Freezing one spin at a time: a lower bound for a 10-site piece of the triangular lattice in the Hubbard model

The sites, with one orbital each, lie on a triangular grid:

   1           2
 3   4   5   6   7
       8   9
        10

The 15 nearest-neighbour bonds are 3–4–5–6–7, 8–9–10, 1–3, 1–4, 2–6, 2–7, 4–8, 5–8, 5–9, 6–9 and 8–10. The Hamiltonian is H = −t Σ hᵢⱼ + U Σ nᵢ↑nᵢ↓, where hᵢⱼ = Σσ (c†ᵢσ cⱼσ + h.c.) hops along a bond. Here t = 1 and U = 2, so energies are in units of t.

We bound E₀, the lowest energy of this finite lattice model with 10 electrons, from below using only 10×10 matrices.

Bounds are rounded outwards (lower ones down, upper ones up), unless marked “about”. Gaps and percentages come from the printed numbers.

The one-electron levels are −3.420, −2.115, −1.636, −0.262, 0.254, 1 (twice), 1.496, 1.822 and 1.861, so 10 free electrons close a shell below a gap of 0.746. Minimizing the one-body part and the interaction separately gives about −14.36. From above, the best determinant found, which breaks spin symmetry with |n↑ − n↓| up to 0.26, gives −9.303 and a Lanczos vector of spin 0 over 63,504 determinants gives E₀ ≤ −9.978, a correlation energy of 0.675.

Every multiplet has a state with five electrons of each spin. Write H = H↑ + H↓, where H↑ has the up spins' one-body terms and half of the interaction. The down electrons don't move in H↑ (a Falicov–Kimball model), so its minimum is found by freezing them on five sites, raising those by 1, and filling the lowest five levels. H↓ has the same minimum. There are 252 patterns, in 70 symmetry classes, and all were bounded in interval arithmetic in <0.01 s. These are the lowest eight and the highest two. A bond is cut if just one of its ends holds a frozen electron.

frozen on | equivalent patterns | bonds cut | moving electrons there | energy ≥
{1, 2, 5, 8, 9} | 4 | 10 | 1.58 | −5.1842
{1, 2, 5, 6, 8} | 8 | 10 | 1.62 | −5.1606
{1, 2, 4, 8, 9} | 8 | 10 | 1.63 | −5.1514
{1, 2, 6, 7, 8} | 4 | 8 | 1.76 | −5.1364
{1, 2, 4, 5, 6} | 4 | 8 | 1.70 | −5.1353
{1, 2, 3, 8, 9} | 4 | 10 | 1.74 | −5.1261
{1, 2, 4, 6, 8} | 8 | 10 | 1.71 | −5.1244
{1, 2, 5, 7, 8} | 4 | 10 | 1.73 | −5.1242
{4, 6, 8, 9, 10} | 1 | 8 | not unique | −4.5834
{4, 5, 6, 8, 10} | 2 | 8 | 2.49 | −4.5831

With {1, 2, 5, 8, 9} frozen, the filled levels are −2.836, −1.841, −1.231, 0.076 and 0.648, and the next is 1.513. No pattern cuts more than its 10 bonds. Before rounding, the filled levels add up to the table's first energy, so E₀ ≥ 2×(−5.1842) = −10.3684. That closes 91% of the distance from −14.36 to the upper bound and leaves 58% of the correlation energy.

Nothing yet makes the frozen and the moving electrons share one density, as the two spins do at Sᶻ = 0 in any multiplet. Adding Σ wᵢ(nᵢ↑ − nᵢ↓) to H↑ and subtracting it from H↓ leaves H unchanged, and keeps the halves mirror images. A moving electron now pays wᵢ and a frozen one −wᵢ. The table gives mean densities per spin and site for the pattern above, each rounded on its own, and tuned values of w, with w₁ = 0.

equivalent sites | frozen | moving | trial state | w
1, 2, 3, 7 | 1/2 | 0.47 | 0.45 | 0
4, 6 | 0 | 0.64 | 0.52 | 0.18
5 | 1 | 0.39 | 0.53 | 0.25
8, 9 | 1 | 0.36 | 0.52 | 0.17
10 | 0 | 0.76 | 0.58 | 0.31

lowest patterns now | bonds cut | filled levels' sum ≥ | Σw over the pattern | energy ≥
{4, 5, 6, 8, 9} | 6 | −4.1531 | 0.95 | −5.1031
{1, 5, 8, 9, 10} | 6 | −4.2013 | 0.9 | −5.1013
{1, 4, 5, 6, 10} | 10 | −4.1812 | 0.92 | −5.1012
{1, 2, 5, 8, 10} | 10 | −4.3696 | 0.73 | −5.0996
{1, 2, 4, 6, 10} | 10 | −4.4294 | 0.67 | −5.0994
{1, 2, 5, 8, 9} | 10 | −4.5067 | 0.59 | −5.0967

So E₀ ≥ 2×(−5.1031) = −10.2062, and the gap shrinks by 42%, to 34% of the correlation energy. For other U and electron numbers N the same steps give:

U | N | a lowest pattern at w = 0 | bonds cut | E₀ ≥ | with tuned w | E₀ ≤ (determinant)
−4 | 10 | {1, 2, 4, 6, 10} | 10 | −27.781 | −27.572 | −25.614
0.5 | 10 | {1, 2, 3, 4, 7} | 4 | −13.247 | −13.156 | −13.091
4 | 10 | {1, 2, 5, 8, 9} | 10 | −7.781 | −7.599 | −5.301
8 | 10 | {1, 4, 6, 8, 9} | 10 | −4.878 | −4.664 | −2.550
16 | 10 | {1, 4, 6, 8, 9} | 10 | −2.617 | −2.475 | −1.256
2 | 4 | {1, 10} | 4 | −10.740 | −10.482 | −10.199
2 | 6 | {1, 5, 10} | 8 | −13.137 | −12.857 | −12.498
2 | 8 | {1, 2, 8, 9} | 10 | −12.616 | −12.249 | −11.529
2 | 12 | {2, 4, 5, 6, 7, 8} | 6 | −6.841 | −6.490 | −5.615
2 | 14 | {1, 4, 5, 6, 8, 9, 10} | 4 | −2.102 | −0.812 | −0.174
2 | 16 | {1, 2, 3, 4, 5, 6, 8, 9} | 4 | 4.702 | 5.245 | 5.749